Charge transfer with four strictly correlated electrons on 9 sites of a triangular lattice

A finite lattice model has four electrons, at most one per site. Along two unit vectors at 60°, the sites are A (4,0), B (3,1), C (2,2), D (3,2), E (0,3), F (1,3), G (2,3), H (3,3), J (1,4):

       A
      B
     C D
  E F G H
     J

The softened Coulomb pair energy 500/√(r² + 9) is rounded to w = 158, 144, 139, 125, 118, 107 at squared distances r² = 1, 3, 4, 7, 9, 13. For 0 ≤ x ≤ 0.8 the mean occupations are ρ = A 1 − x, B 1 − x, C 0.4, D 0.5, E 0.1 + x, F 0.2 + x, G 0.3, H 0.3, J 0.2. A plan is a mixture of configurations (lists of occupied sites) with these means, and V(x) is the least mean repulsion of any plan.

The pair energies are
    B   C   D   E   F   G   H   J
A 158 139 144 107 118 125 125 107
B     158 158 125 139 144 139 125
C         158 144 158 158 144 144
D             125 144 158 158 139
E                 158 139 118 144
F                     158 139 158
G                         158 158
H                             144

Lower bounds. For a potential u on the sites, let c be the least of repulsion minus summed u over the 126 configurations. Averaging over a plan gives V(x) ≥ c + Σ u_i ρ_i(x), a line of slope u_E + u_F − u_A − u_B. Each u below is optimal at the stated x, and a configuration that attains c is in brackets.
1. At x = 0, u = (45, 96, 91, 96, 0, 46, 72, 53, 16) has c = 882 − 304 = 578 (ABCG) and Σuρ = 275.3 − 95x, so V ≥ 853.3 − 95x.
2. At x = 0.8, u = (0, 53, 96, 77, 63, 110, 91, 51, 77) has c = 824 − 283 = 541 (ACFJ) and Σuρ = 216.2 + 120x, so V ≥ 757.2 + 120x.
3. Lines 1 and 2 cross at x ≈ 0.45, where u = (0, 53, 70, 58, 5, 53, 53, 20, 19) has c = 805 − 125 = 680 (ABFJ) and Σuρ = 146.8 + 5x, so V ≥ 826.8 + 5x.
4. Lines 1 and 3 cross at x ≈ 0.27, where u = (14, 65, 70, 65, 0, 44, 51, 25, 14) has c = 831 − 163 = 668 (ABCJ) and Σuρ = 173.9 − 35x, so V ≥ 841.9 − 35x.
5. Lines 2 and 3 cross at x ≈ 0.61, where u = (0, 53, 91, 77, 40, 91, 86, 46, 54) has c = 856 − 268 = 588 (ACFG) and Σuρ = 200.5 + 78x, so V ≥ 788.5 + 78x.
6. Lines 1 and 4 cross at x = 0.19, where u = (35, 86, 86, 86, 0, 46, 67, 43, 16) has c = 882 − 274 = 608 (ABCG) and Σuρ = 243.8 − 75x, so V ≥ 851.8 − 75x.
7. Lines 3 and 4 cross at x ≈ 0.38, where u = (7, 58, 65, 60, 0, 46, 48, 22, 11) has c = 842 − 159 = 683 (ABFG) and Σuρ = 153.4 − 19x, so V ≥ 836.4 − 19x.
8. Lines 3 and 5 cross at x ≈ 0.52, where u = (0, 53, 85, 72, 28, 75, 75, 41, 42) has c = 856 − 235 = 621 (ACFG) and Σuρ = 184 + 50x, so V ≥ 805 + 50x.
9. Lines 2 and 5 cross at x ≈ 0.75, where u = (0, 53, 91, 77, 44, 91, 86, 46, 58) has c = 824 − 240 = 584 (ACFJ) and Σuρ = 201.7 + 82x, so V ≥ 785.7 + 82x.
10. Lines 1 and 6 cross at x ≈ 0.08, where u = (40, 91, 91, 91, 0, 46, 67, 48, 16) has c = 882 − 289 = 593 (ABCG) and Σuρ = 259.8 − 85x, so V ≥ 852.8 − 85x.
11. Lines 4 and 6 cross at x ≈ 0.25, where u = (33, 84, 84, 84, 0, 44, 65, 39, 14) has c = 882 − 266 = 616 (ABCG) and Σuρ = 235.4 − 73x, so V ≥ 851.4 − 73x.
12. Lines 4 and 7 cross at x ≈ 0.34, where u = (12, 63, 70, 65, 0, 46, 53, 27, 16) has c = 842 − 174 = 668 (ABFG) and Σuρ = 171.9 − 29x, so V ≥ 839.9 − 29x.
13. Lines 3 and 8 cross at x ≈ 0.48, where u = (0, 53, 70, 58, 12, 60, 60, 27, 26) has c = 805 − 139 = 666 (ABFJ) and Σuρ = 154.5 + 19x, so V ≥ 820.5 + 19x.
14. Lines 5 and 8 cross at x ≈ 0.59, where u = (0, 53, 87, 73, 31, 78, 77, 42, 45) has c = 856 − 242 = 614 (ACFG) and Σuρ = 187.7 + 56x, so V ≥ 801.7 + 56x.

Upper bounds. At both ends, and wherever the highest line changes, a plan attains it:
x = 0: 0.2 ABCG + 0.2 ABCH + 0.2 ABDF + 0.2 ABDJ + 0.1 ABDG + 0.1 ABEH costs 0.2·882 + 0.2·863 + 0.2·861 + 0.2·831 + 0.1·887 + 0.1·772 = 853.3.
Lines 1 and 10, x = 0.5/10 = 0.05: 0.25 ABCG + 0.2 ABDF + 0.2 ABDJ + 0.1 ABCH + 0.1 ABEH + 0.05 ABFH + 0.05 ACDG + 0.05 BDEH costs 0.25·882 + 0.2·861 + 0.2·831 + 0.1·863 + 0.1·772 + 0.05·818 + 0.05·882 + 0.05·823 = 848.55.
Lines 10 and 6, x = 1/10 = 0.1: 0.3 ABCG + 0.2 ABDF + 0.1 ABDJ + 0.1 ABEH + 0.1 ABFH + 0.1 ACDJ + 0.1 BDEH costs 0.3·882 + 0.2·861 + 0.1·831 + 0.1·772 + 0.1·818 + 0.1·831 + 0.1·823 = 844.3.
Lines 6 and 11, x = 0.4/2 = 0.2: 0.2 ABFG + 0.2 BDEH + 0.1 ABCG + 0.1 ABCJ + 0.1 ABDF + 0.1 ABEH + 0.1 ACDF + 0.1 ACDJ costs 0.2·842 + 0.2·823 + 0.1·882 + 0.1·831 + 0.1·861 + 0.1·772 + 0.1·861 + 0.1·831 = 836.8.
Lines 11 and 4, x = 9.5/38 = 0.25: 0.3 ABFG + 0.25 BDEH + 0.15 ABCJ + 0.15 ACDF + 0.05 ABEH + 0.05 ACDE + 0.05 ACDJ costs 0.3·842 + 0.25·823 + 0.15·831 + 0.15·861 + 0.05·772 + 0.05·817 + 0.05·831 = 833.15.
Lines 4 and 12, x = 2/6 = 1/3: 0.2 ACDF + 1/6 ABFG + 1/6 ABFJ + 2/15 BDEG + 2/15 BDEH + 0.1 ACEH + 1/15 BCEH + 1/30 ACDJ costs 0.2·861 + (1/6)·842 + (1/6)·805 + (2/15)·849 + (2/15)·823 + 0.1·777 + (1/15)·828 + (1/30)·831 = 24907/30.
Lines 12 and 7, x = 3.5/10 = 0.35: 0.2 ABFJ + 0.2 ACDF + 0.2 BDEG + 0.1 ABFG + 0.1 ACEH + 0.1 BDEH + 0.05 ACFH + 0.05 BCEH costs 0.2·805 + 0.2·861 + 0.2·849 + 0.1·842 + 0.1·777 + 0.1·823 + 0.05·823 + 0.05·828 = 829.75.
Lines 7 and 3, x = 9.6/24 = 0.4: 0.3 BDEG + 0.2 ABFJ + 0.2 ACFH + 0.1 ACDF + 0.1 ADEF + 0.1 BCEH costs 0.3·849 + 0.2·805 + 0.2·823 + 0.1·861 + 0.1·796 + 0.1·828 = 828.8.
Lines 3 and 13, x = 6.3/14 = 0.45: 0.2 ADEF + 0.2 BDEG + 0.15 ACFH + 0.15 BCEH + 0.1 ABFJ + 0.1 ACFG + 0.1 BDFJ costs 0.2·796 + 0.2·849 + 0.15·823 + 0.15·828 + 0.1·805 + 0.1·856 + 0.1·863 = 829.05.
Lines 13 and 8, x = 15.5/31 = 0.5: 0.2 ACFG + 0.2 ADEF + 0.2 BCEH + 0.2 BDFJ + 0.1 AEFH + 0.1 BDEG costs 0.2·856 + 0.2·796 + 0.2·828 + 0.2·863 + 0.1·765 + 0.1·849 = 830.
Lines 8 and 14, x = 3.3/6 = 0.55: 0.3 ACFG + 0.2 BEFH + 0.15 ADEF + 0.15 BDEJ + 0.1 CDEH + 0.05 BDEF + 0.05 BDFJ costs 0.3·856 + 0.2·818 + 0.15·796 + 0.15·816 + 0.1·847 + 0.05·849 + 0.05·863 = 832.5.
Lines 14 and 5, x = 13.2/22 = 0.6: 0.3 BEFH + 0.2 ADEF + 0.2 CDEG + 0.1 ACFG + 0.1 ACFJ + 0.1 BDFJ costs 0.3·818 + 0.2·796 + 0.2·882 + 0.1·856 + 0.1·824 + 0.1·863 = 835.3.
Lines 5 and 9, x = 2.8/4 = 0.7: 0.2 AEFG + 0.2 BEFH + 0.2 CDEF + 0.1 ACFJ + 0.1 BDFJ + 0.1 CDEG + 0.1 DEFH costs 0.2·805 + 0.2·818 + 0.2·887 + 0.1·824 + 0.1·863 + 0.1·882 + 0.1·842 = 843.1.
Lines 9 and 2, x = 28.5/38 = 0.75: 0.25 BEFH + 0.2 CDEF + 0.2 DEFG + 0.15 ACFJ + 0.1 AEFG + 0.05 CDEJ + 0.05 DEFH costs 0.25·818 + 0.2·887 + 0.2·882 + 0.15·824 + 0.1·805 + 0.05·854 + 0.05·842 = 847.2.
x = 0.8: 0.2 BEFH + 0.2 CDEF + 0.2 DEFG + 0.1 ACFJ + 0.1 AEFG + 0.1 CEFH + 0.1 DEFJ costs 0.2·818 + 0.2·887 + 0.2·882 + 0.1·824 + 0.1·805 + 0.1·861 + 0.1·868 = 853.2.
Mixing neighbouring plans attains it in between, so V is exact throughout. Its greatest sag below its end-to-end chord is 24.45, and relative to that the largest gap was 74% with 2 lines, 24% with 3 or 4, 9.4% with 5, 7.4% with 6 or 7, 2.0% with 8 to 12 and 0.96% with 13.

At a kink two potentials are optimal, so their difference stops a combination of counts n from fluctuating:
x | slope | in every optimal plan
0.05 | −95 → −85 | n(CEFJ) = 1
0.1 | −85 → −75 | n(EFGJ) = 1
0.2 | −75 → −73 | n(E) − n(H) = 0
0.25 | −73 → −35 | 19n(EFJ) + 5n(CGH) = 24
1/3 | −35 → −29 | 2n(AB) + n(CDE) = 4
0.35 | −29 → −19 | n(EF) = 1
0.4 | −19 → 5 | 3n(J) + 2n(F) − 7n(DH) − 10n(B) − 12n(A) = −17, and also n(ABDH) = 2
0.45 | 5 → 19 | n(ABCD) = 2
0.5 | 19 → 50 | n(EJ) − n(DH) − 15n(AB) = −15, and also n(AB) = 1
0.55 | 50 → 56 | 3n(AB) + 2n(DH) + n(CG) = 5, and also n(CEFJ) = 2
0.6 | 56 → 78 | 9n(F) + 5n(EGJ) − 4n(AB) = 10, and also n(CDFH) = 2
0.7 | 78 → 82 | n(EJ) = 1
0.75 | 82 → 120 | 19n(EFJ) + 5n(CGH) = 43
For any bias b between −73 and −35, V(x) − bx is least at x = 0.25.